Four strictly correlated electrons in a dome-shaped dot with a dome-shaped core

In the continuous plane, four electrons have a density ρ that is the sum of a part ∝ (1 − r²/4)^(3/2) for r < 2, holding 1, and a part ∝ (1 − r²/36) for r < 6, holding 3. Pairs at distance d repel with w = 1/d − 1/√(d² + 16). V is the least mean repulsion of any plan, a joint distribution of the 4 positions with density ρ.

Bounds on V are rounded outwards (lower ones down, upper ones up), and percentages come from the printed numbers unless stated otherwise.

A first bound uses only ∫r²ρ = 1·(8/7) + 3·12 = 260/7. As Σ_{i<j} d² = 4Σ|r_i|² − |Σr_i|², the mean d² of the 6 pairs is at most (2/3)·(260/7) ≈ 24.8, and since w is falling and convex in d², V is at least 6 times w at that d²: V ≥ 0.265.

Upper bounds. The mean number N(r) within r is 1, 2, … at r = 1.28, 2.57, 3.90. Cut ρ into 1600 thin annuli of equal weight, deal them into 400 equally likely configurations, optimize each one's angles and rotate it at random. Placing electrons at N(r) = t, 1 + t, 2 + t, … for 0 < t < 1 gives V ≤ 0.49792, the zigzag t, 2 − t, 2 + t, 4 − t gives 0.46100, and annealing the deal gives 0.45922 (3 s).

Lower bounds. Suppose w ≥ g = u(r) + u(r′) + Σ_{l≤L} K_l(r, r′) cos lθ at all radii and mutual angles θ, where each kernel K_l is positive semidefinite. Summed over all pairs and self-pairs, its term is a sum of squared multipole moments, which average at least those of ρ (zero for l > 0). So V ≥ 3∫ρu + ½∬ρρK₀ − ½Σ∫ρK_l(r, r). A semidefinite program finds g in 16 radial splines, and interval arithmetic checks it everywhere, lowering it slightly where needed. Gaps to the best plan are relative to its repulsion:
L | unknowns | V ≥ | gap | time | g at r = r′ = 2.6
0 | 136 | 0.35615 | 22% | 5 s | 0.0398
1 | 272 | 0.45694 | 0.50% | 6 s | 0.0817 + 0.0529 cos θ
2 | 408 | 0.45881 | 0.089% | 7 s | 0.0901 + 0.0626 cos θ + 0.0067 cos 2θ
3 | 544 | 0.45889 | 0.072% | 7 s | 0.0889 + 0.0615 cos θ + 0.0057 cos 2θ + 0.0001 cos 3θ
4 | 680 | 0.45891 | 0.068% | 6 s | 0.0884 + 0.0607 cos θ + 0.0054 cos 2θ + 0.0001 cos 3θ
Terms of g under 0.00005 in size are left out.

So 0.45891 ≤ V ≤ 0.45922. What follows is uncertified. In the best plan, multipole fluctuations account for 6% of the unrounded gap (l = 0), 6% (l = 1), 3% (l = 2), 7% (l = 3) and 7% (l = 4). The rest is any other l, w − g on the plan's pairs, and discretization.

The bound's derivative approximates the Kantorovich potential v = δV/δρ; a trap −v would balance the repulsion. The last three columns are averages over the best plan, for an electron at r and for the count within r:
r | N(r) | ρ | v − v(5.2) | outward force | distance to nearest neighbour | count's variance
0.51 | 0.20 | 0.23 | 0.507 | 0.099 | 2.7 | 0.16
0.93 | 0.60 | 0.19 | 0.456 | 0.14 | 2.6 | 0.24
1.3 | 1.02 | 0.14 | 0.399 | 0.16 | 2.5 | 0.07
1.7 | 1.42 | 0.078 | 0.334 | 0.16 | 2.6 | 0.24
2.3 | 1.82 | 0.045 | 0.243 | 0.14 | 2.7 | 0.15
2.8 | 2.16 | 0.041 | 0.178 | 0.12 | 3.2 | 0.18
3.4 | 2.62 | 0.036 | 0.115 | 0.092 | 3.4 | 0.26
3.9 | 3.00 | 0.031 | 0.0732 | 0.074 | 4.0 | 0.25
4.5 | 3.43 | 0.023 | 0.0342 | 0.056 | 4.3 | 0.24
5.2 | 3.81 | 0.013 | 0 | 0.042 | 4.7 | 0.15

How closely the rounded series for g follow w at r = r′ = 2.6:
θ | w | L = 1 | L = 2 | L = 4
15° | 1.2268 | 0.1328 | 0.1564 | 0.1518
30° | 0.5061 | 0.1275 | 0.1477 | 0.1437
45° | 0.2787 | 0.1191 | 0.1344 | 0.1313
60° | 0.1750 | 0.1082 | 0.1181 | 0.1160
75° | 0.1199 | 0.0954 | 0.1005 | 0.0994
90° | 0.0879 | 0.0817 | 0.0834 | 0.0830
105° | 0.0684 | 0.0680 | 0.0681 | 0.0681
120° | 0.0560 | 0.0553 | 0.0555 | 0.0555
150° | 0.0434 | 0.0359 | 0.0392 | 0.0385
180° | 0.0399 | 0.0288 | 0.0342 | 0.0330

Each program's dual is a relaxed pair distribution. In any plan 4 + 2⟨Σ_{i<j} cos lθ⟩ is a mean square, but these distributions need to keep it nonnegative only for l ≤ L:
l | L = 1 | L = 2 | L = 4 | plan
1 | 0.4 | 0.4 | 0.4 | 0.4
2 | −3 | 0.4 | 0.5 | 0.4
3 | 9 | 4 | 5 | 4
4 | 6 | 7 | 8 | 7
5 | 0.6 | 0.3 | 1.2 | 1.6
6 | 4 | 6 | 4 | 3

Some of the plan's configurations, as radii and angles from the outermost, with their repulsion before rounding:
3.8 at 0°, 3.6 at 133°, 2.4 at 246°, 0.36 at 61°: repulsion 0.457
4.8 at 0°, 3.0 at 144°, 2.1 at 252°, 0.64 at 44°: repulsion 0.461
4.7 at 0°, 3.4 at 158°, 1.7 at 262°, 0.84 at 65°: repulsion 0.456
5.3 at 0°, 2.9 at 164°, 1.7 at 270°, 1.0 at 61°: repulsion 0.467
4.5 at 0°, 3.7 at 177°, 1.3 at 273°, 1.2 at 84°: repulsion 0.452